Two strictly correlated electrons in a double dot

In the continuous plane, the density ρ is a sum of normalized Gaussians ∝ exp(−a|r − R|²) with centres R on the z axis: weight 1.25 with a = 1 at z = 0 and weight 0.75 with a = 4 at z = 2.5. At distance d the two electrons repel with 1/d. V is the least mean repulsion of any plan, a joint distribution of their positions with density ρ.

Bounds on V are rounded outwards (lower ones down, upper ones up). Percentages come from the printed numbers.

Let s be the distance from the z axis. Each electron has ⟨z⟩ = 0.938, a variance of 1.82 in z, and ⟨s²⟩ = 0.359. The mean d² is at most about 4(1.82 + 0.359), which would need a fixed centre of mass. As 1/d is falling and convex in d², V ≥ 0.338, which misses by 9.0% of V (in percentages, the best upper bound below stands for V). Independent electrons would repel by 1.04 (uncertified).

Putting them on opposite sides of the axis keeps ρ and maximizes d² = (z − z′)² + (s + s′)², which leaves a transport problem in the half-plane of (z, s). On a mesh, a plan that pairs cells gives an upper bound. A bilinear Kantorovich potential with u(r) + u(r′) ≤ 1/d everywhere gives V ≥ ∫ρu. Both allow for the curvature of 1/d, at most 2/d³, inside the cells, and for the density beyond the mesh.
cells | V ≥ | V ≤ | gap/V | time
18×6 | 0.3472 | 0.3759 | 7.7% | 0.1 s
30×10 | 0.3659 | 0.3730 | 1.9% | 0.3 s
48×16 | 0.36981 | 0.37194 | 0.57% | 2 s
72×24 | 0.37077 | 0.37160 | 0.22% | 15 s
108×36 | 0.37110 | 0.37147 | 0.10% | 180 s

Moving the dots, with their shapes fixed (72×24 cells):
centres | V ≥ | V ≤
0, 0.625 | 0.6531 | 0.6560
0, 1.25 | 0.5417 | 0.5436
0, 3.75 | 0.2866 | 0.2873

The rest is uncertified, from the finest mesh. For an electron at a given z, the table has the density per unit length, the mean number to its left, its partner's mean position and distance, u on and off the axis, and half the Hartree potential on the axis, which an independent partner would give. Only the potentials' slopes are comparable.
z | per length | number to the left | partner's z | distance | u, s = 0 | u, s = 0.5 | ½v_H
−1 | 0.26 | 0.10 | 1.6 | 2.8 | 0.143 | 0.136 | 0.82
−0.5 | 0.55 | 0.30 | 2.1 | 2.8 | 0.201 | 0.193 | 1.11
0 | 0.71 | 0.63 | 2.3 | 2.7 | 0.264 | 0.254 | 1.26
0.5 | 0.55 | 0.95 | 2.1 | 2.5 | 0.335 | 0.319 | 1.17
1 | 0.26 | 1.15 | −0.8 | 2.4 | 0.324 | 0.294 | 0.97
1.5 | 0.09 | 1.23 | −0.7 | 2.7 | 0.250 | 0.230 | 0.89
2 | 0.32 | 1.31 | −0.7 | 2.9 | 0.190 | 0.174 | 1.20
2.5 | 0.85 | 1.62 | −0.2 | 2.8 | 0.132 | 0.117 | 1.59
3 | 0.31 | 1.94 | 0.4 | 2.6 | 0.064 | 0.051 | 1.07

The plan has a correlation coefficient of −0.66 along the axis and −0.81 across it. Its mean d² is 7.342, against the limit of 8.72, and d has mean 2.704 and spread 0.17. With 1.20 electrons below z = 1.25, both lie on one side of it with probability 0.20; the least possible is 0.20, and independence gives 0.52.